Spin conditions in density-matrix bounds: Ga₂, (6e, 8o)

The bond length is set to 2.44 Å. H is the Coulomb Hamiltonian of 6 electrons in the 8 natural orbitals of a CASSCF/def2-SVP solution, averaged equally over ³B₁g and ¹Ag, with 28 inner orbitals (7 ag, 1 b₁g, 3 b₂g, 3 b₃g, 1 au, 7 b₁u, 3 b₂u, 3 b₃u) kept full. This finite model is defined by its integrals in double precision, and its lower bounds say nothing about the continuum.

Orbitals (D2h labels; main atomic weights):
1 (ag): σ; Ga 4s 88%, Ga 4p 11%
2 (b₁u): σ*; Ga 4s 75%, Ga 4p 24%
3 (b₂u), 4 (b₃u): π; Ga 4p 99%
5 (ag): σ; Ga 4p 86%, Ga 4s 11%
6 (b₂g), 7 (b₃g): π*; Ga 4p 99%
8 (b₁u): σ*; Ga 4p 71%, Ga 4s 23%

The determinant Φ with occupations |22110000⟩ and unpaired spins up lies at −3845.9541 hartree. E is H's lowest triplet eigenvalue, in millihartree (mEh) from there, and −E will be called the correlation energy. How much does each way of imposing the spin tighten the lower bound, and can the bounds order the triplet and the singlet of this H?

Energy bounds are rounded outwards (lower ones down, upper ones up). The gaps and percentages that follow come from the printed numbers.

⟨H⟩ is linear in the one- and two-electron density matrices (the moments), so its minimum under conditions that every state obeys is a lower bound, here certified in interval arithmetic. The minimizing moments are called the optimum. With annihilators a, occupations n = a†a and their total N, ⟨B†B⟩ ≥ 0 for any linear combination B of monomials aa (D), a†a† (Q) or a†a (G). For aaa (T1) or a†aa (T2), the three-electron terms cancel in ⟨B†B + BB†⟩ ≥ 0. T2′ is ⟨B†B + CC†⟩ ≥ 0, where C is of type a†aa and B adds single annihilators to it.

Full CI (192 ³B₁g functions) gives a state Ψ with the leading weights |22110000⟩ 0.887, |20112000⟩ 0.026, |21101100⟩ 0.016, |21011010⟩ 0.016, |22000110⟩ 0.0091, |11111001⟩ 0.0069 and occupations 1.963, 1.864, 0.977, 0.977, 0.105, 0.048, 0.048, 0.017. Another triplet lies only about 28 mEh higher, so an optimum may resemble a mixture of states more than Ψ. Ψ proves E ≤ −66.573 and is numerically exact, so a lower bound's gap to that is its own slack. The lowest singlet (¹Ag, led by |22200000⟩ 0.439, |22020000⟩ 0.439) is at most −46.450, the lowest quintet (⁵Au, led by |21111000⟩ 0.913, |12101100⟩ 0.019) is at most 10.8 and the lowest septet (⁷B₂u, led by |11111100⟩ 0.989, |11010111⟩ 0.011) is at most 251.1.

With only ⟨X(N − 6)⟩ = 0, for X = 1 or a†a, every spin is admitted. ⟨X(S_z − 1)⟩ = 0 admits every S ≥ 1. ⟨S²⟩ = 2 on spin-averaged moments admits mixtures, such as 2/3 singlet and 1/3 quintet (2/3×0 + 1/3×6 = 2). Those trial states give 2/3×(−46.450) + 1/3×10.8 ≈ −27.4, which is above E, so this mixture does no harm. One can also fix ⟨S²⟩ together with any S_z of the triplet. In the top component, S_z = 1, which is Ψ's and has 4 ↑ and 2 ↓ electrons, ⟨S₋S₊⟩ = 2 − 1×2 = 0, so ⟨XS₊⟩ = 0 as well.

Lower bounds on E, with gaps over the correlation energy:
imposed | moments | DQG | DQG+T1 | DQG+T1+T2′ | seconds | ⟨S²⟩ at DQG
no spin | 202 | −97.4 (46%) | −89.3 (34%) | −70.16 (5.4%) | 0.09/0.2/0.9 | 1.89
S², averaged | 202 | −97.3 (46%) | −88.5 (33%) | −69.46 (4.3%) | 0.08/0.2/0.9 | 2.00
S_z = 1 alone | 480 | −81.47 (22%) | −76.08 (14%) | −67.631 (1.6%) | 0.3/0.6/3.5 | 2.13
S², S_z = 0 | 480 | −96.5 (45%) | −87.1 (31%) | −69.19 (3.9%) | 0.2/0.5/3.5 | 2.00
S², S_z = 1, S₊ | 480 | −80.81 (21%) | −75.77 (14%) | −67.369 (1.2%) | 0.3/0.6/3.5 | 2.00

The top component closes 54% of the averaged DQG gap.

With S_z = 1 alone, the DQG optimum breaks ⟨XS₊⟩ = 0 for X = a†₃↓a₃↑.
term of XS₊ | Ψ | that optimum
a†₁↑a†₃↓a₃↑a₁↓ | 0.000 | 0.005
a†₂↑a†₃↓a₃↑a₂↓ | −0.001 | −0.004
n₃↓ − n₃↑n₃↓ | 0.001 | 0.017
a†₃↓a†₄↑a₄↓a₃↑ | 0.001 | 0.012
a†₃↓a†₅↑a₅↓a₃↑ | 0.001 | 0.009
a†₃↓a†₆↑a₆↓a₃↑ | 0.000 | 0.002
a†₃↓a†₇↑a₇↓a₃↑ | 0.000 | 0.001
a†₃↓a†₈↑a₈↓a₃↑ | −0.001 | −0.001
sum | 0.001 (0 before rounding) | 0.041

Even in the top component, the DQG optimum violates T1, for example on orbitals 1 [σ], 3 [π] and 7 [π*]. For B = a₇↑a₃↑a₁↓ (braces are anticommutators), {B†, B} = n₁↓n₃↑n₇↑ + (1−n₁↓)(1−n₃↑)(1−n₇↑) = 1 − n₁↓ − n₃↑ − n₇↑ + n₁↓n₃↑ + n₁↓n₇↑ + n₃↑n₇↑ has the mean 0.007 in Ψ, but −0.008 in that optimum. Alone, this inequality gives E ≥ −80.79, closing 0.1% of the gap.

There too, the DQG optimum violates T2, for example on orbitals 1 [σ] and 2 [σ*]. For B = a†₁↓a₂↑a₁↑, {B†, B} = n₁↑(1−n₁↓)n₂↑ + (1−n₁↑)n₁↓(1−n₂↑) = n₁↓ − n₁↑n₁↓ + n₁↑n₂↑ − n₁↓n₂↑ has the mean 0.005 in Ψ, but −0.006 in that optimum. Alone, this inequality gives E ≥ −80.72, closing 0.6% of the gap.

With averaged moments, the DQG optimum violates T1, for example on orbitals 2 [σ*] and 5 [σ]. For B = a₅↓a₅↑a₂↑, {B†, B} = n₂↑n₅↑n₅↓ + (1−n₂↑)(1−n₅↑)(1−n₅↓) = 1 − n₂↑ − n₅↑ − n₅↓ + n₂↑n₅↑ + n₂↑n₅↓ + n₅↑n₅↓ has the mean 0.023 in the averaged Ψ, but −0.024 in that optimum.

The singlet is bounded with averaged moments and ⟨S²⟩ = 0. With the top component's bounds and the two trial energies, that encloses its height above the triplet.
conditions | singlet ≥ | at least | at most
DQG | −76.8 | −76.8 − (−66.573) = −10.227 | −46.450 − (−80.81) = 34.360
DQG+T1 | −68.1 | −68.1 − (−66.573) = −1.527 | −46.450 − (−75.77) = 29.320
DQG+T1+T2′ | −50.35 | −50.35 − (−66.573) = 16.223 | −46.450 − (−67.369) = 20.919
DQG+T1+T2′ proves that the triplet is the lower of the two in these orbitals, and the last rung pins the splitting to a width of 4.696, or 23% of the trial energies' difference.